Bounds on the magnetization of the t–J model on a chain with four-rings and six sites per cell at n = 5/6

Spin-½ electrons move on an infinite one-dimensional lattice with sites A, B, C, D, E and F in each cell, and the operators c are projected so that no site is doubly occupied. Each cell's bonds, with the far end's cell offset in brackets, are of three types:
  α: A–B, A–E, B–C, C–E
  β: B–D, B–F, D–E, E–F
  γ: F–D(1)
Coordination numbers are 2 for A and C, 4 for B and E, and 3 for D and F.

  H = Σ_bonds [−t T_ij + J(S_i·S_j − (1/4) n_i n_j)],

with T_ij = Σ_σ (c†_iσ c_jσ + h.c.), n_i = n_i↑ + n_i↓ and S_i the spin at i. Here t = 1 and J = 0.5. There are n = 5/6 electrons per site, or 5 per cell. Let m be twice the total Sᶻ per site, and e(m) the lowest energy per site at that m. How large can m be in a ground state, with and without a field term −b m?

Bounds are rounded outwards (lower ones down, upper ones up), the lines' intercepts down and trial values Φ up. Percentages come from the printed numbers, and the percentage of saturation is rounded up.

Lower bounds come from Anderson's argument. In a symmetry-averaged state equivalent terms have equal means, so one cell of H − μ Σ n_i − 2bSᶻ has the same mean as any cluster operator h with the same total coefficient for each type of term. That mean is at least the lowest level of h over all particle numbers. The equivalent sites are A ~ C, B ~ E and D ~ F. The coefficients are optimized on the sites A0 B0 E0 F0 D1, and then on B0 E0 F0 A1 B1 C1 D1 E1 F1 D2, there with T_ij and S_i·S_j allowed on further pairs, in 15 s a point. Sites are named by position, so B1 is site B of cell 1. Upper bounds are from matrix-product states of bond dimension up to 56. The gap between the two is given relative to the energy 0.5166 that the lowest trial state gains over uncorrelated sites, filled at random. These have energy −0.1302.

At m = 1/6, with sites numbered from 1 as listed, the coefficients on five sites, at μ = 1.37 and b = 0.14, round to
  h = −4(T_12 + T_13)/2 − 4(T_24 + T_34)/2 − T_45 + 2(S_1·S_2 + S_1·S_3)/2 + 2(S_2·S_4 + S_3·S_4)/2 + 0.5 S_4·S_5 − 0.5(n_1 n_2 + n_1 n_3)/2 − 0.5(n_2 n_4 + n_3 n_4)/2 − 0.125 n_4 n_5 − 2.74 n_1 − 2.74(n_2 + n_3)/2 − 2.09 n_4 − 0.65 n_5 − 0.56 Sᶻ_1 − 0.56(Sᶻ_2 + Sᶻ_3)/2 − 0.43 Sᶻ_4 − 0.13 Sᶻ_5.
With 0, 1, 2, … electrons the lowest levels are about 0.00, −6.19, −10.19, −11.33, −11.460, −11.457. The proved minimum gives e ≥ [−11.4597 + 1.37 × 5 + 0.14]/6 ≥ −0.7450. A separate certificate, not shown, has less rounded coefficients, and its own minimum over all particle numbers gives −0.7448.

At m = 13/18, the coefficients on five sites, at μ = 1.9 and b = 0.45, round to
  h = −4(T_12 + T_13)/2 − 4(T_24 + T_34)/2 − T_45 + 2(S_1·S_2 + S_1·S_3)/2 + 2(S_2·S_4 + S_3·S_4)/2 + 0.5 S_4·S_5 − 0.5(n_1 n_2 + n_1 n_3)/2 − 0.5(n_2 n_4 + n_3 n_4)/2 − 0.125 n_4 n_5 − 3.8 n_1 − 3.8(n_2 + n_3)/2 − 3.55 n_4 − 0.25 n_5 − 1.8 Sᶻ_1 − 1.8(Sᶻ_2 + Sᶻ_3)/2 − 1.4 Sᶻ_4 − 0.4 Sᶻ_5.
The levels are about 0.00, −7.60, −12.19, −14.54, −15.003, −14.999. The proved minimum gives e ≥ [−15.0026 + 1.9 × 5 + 0.45 × 13/3]/6 = −0.5921. A separate certificate with less rounded coefficients gives −0.5914.

The table's other lower bounds, including all those on 10 sites, come from separate certificates that are not shown. Unless stated otherwise, what follows uses the better lower bound in each row. Full polarization is m = 5/6. Each certificate holds at every m, as a line of slope b below e(m).
m | lower bound, 5 sites | lower bound, 10 sites | upper bound | gap | the better bound's line
0 | −0.7637 | −0.6585 | −0.6462 | 2.4% | −0.6585
1/6 | −0.7448 | −0.6573 | −0.6468 | 2.0% | −0.6643 + 0.042m
1/3 | −0.7192 | −0.6322 | −0.6186 | 2.6% | −0.6952 + 0.189m
1/2 | −0.6767 | −0.5986 | −0.5924 | 1.2% | −0.7231 + 0.249m
2/3 | −0.6157 | −0.5498 | −0.5433 | 1.3% | −0.7912 + 0.362m
13/18 | −0.5914 | −0.5293 | −0.5243 | 0.97% | −0.7995 + 0.374m
5/6 | −0.5237 | −0.4869 | −0.4837 | 0.62% | –
At full polarization any large enough b will do, so no line is listed.

Without a field, no line may lie above a trial energy at the ground state's m. Here the state with m = 1/6 reaches −0.6468, so m ≤ (−0.6468 + 0.6952)/0.189 ≤ 0.26. That is 32% of saturation at most. By convexity and spin reversal e(0) is the minimum, so full polarization costs at least −0.4869 + 0.6468 = 0.1599 and at most −0.4837 + 0.6585 = 0.1748 per site. To beat the state with m = 2/3, saturation needs b ≥ (−0.4869 + 0.5433)/(1/6) ≥ 0.338.

In a field, m minimizes e − bm. A line a + sm and a trial value Φ of e − bm then require a + (s − b)m ≤ Φ.
  At b = 0.08 the state with m = 1/6 reaches −0.6601, so m ≥ (−0.6601 + 0.6585)/(0 − 0.08) ≥ 0.02 and m ≤ (−0.6601 + 0.6952)/(0.189 − 0.08) ≤ 0.33.
  At b = 0.14 the state with m = 1/6 reaches −0.6701, so m ≥ (−0.6701 + 0.6585)/(0 − 0.14) ≥ 0.08 and m ≤ (−0.6701 + 0.7231)/(0.249 − 0.14) ≤ 0.49.
  At b = 0.22 the state with m = 1/2 reaches −0.7024, so m ≥ (−0.7024 + 0.6952)/(0.189 − 0.22) ≥ 0.23 and m ≤ (−0.7024 + 0.7912)/(0.362 − 0.22) ≤ 0.63.
  At b = 0.3 the state with m = 2/3 reaches −0.7433, so m ≥ (−0.7433 + 0.6952)/(0.189 − 0.3) ≥ 0.43 and m ≤ (−0.7433 + 0.7995)/(0.374 − 0.3) ≤ 0.76.

Convexity also brackets the field that holds a given m between chords (lower limits under 0.01 are left out):
  m = 1/6: b ≤ (−0.5924 + 0.6573)/(1/3) ≤ 0.20
  m = 1/3: b ≥ (−0.6322 + 0.6468)/(1/6) ≥ 0.08 and b ≤ (−0.5924 + 0.6322)/(1/6) ≤ 0.24
  m = 1/2: b ≥ (−0.5986 + 0.6468)/(1/3) ≥ 0.14 and b ≤ (−0.5433 + 0.5986)/(1/6) ≤ 0.34
  m = 2/3: b ≥ (−0.5498 + 0.5924)/(1/6) ≥ 0.25 and b ≤ (−0.4837 + 0.5498)/(1/6) ≤ 0.40
  m = 13/18: b ≥ (−0.5293 + 0.5924)/(2/9) ≥ 0.28 and b ≤ (−0.4837 + 0.5293)/(1/9) ≤ 0.42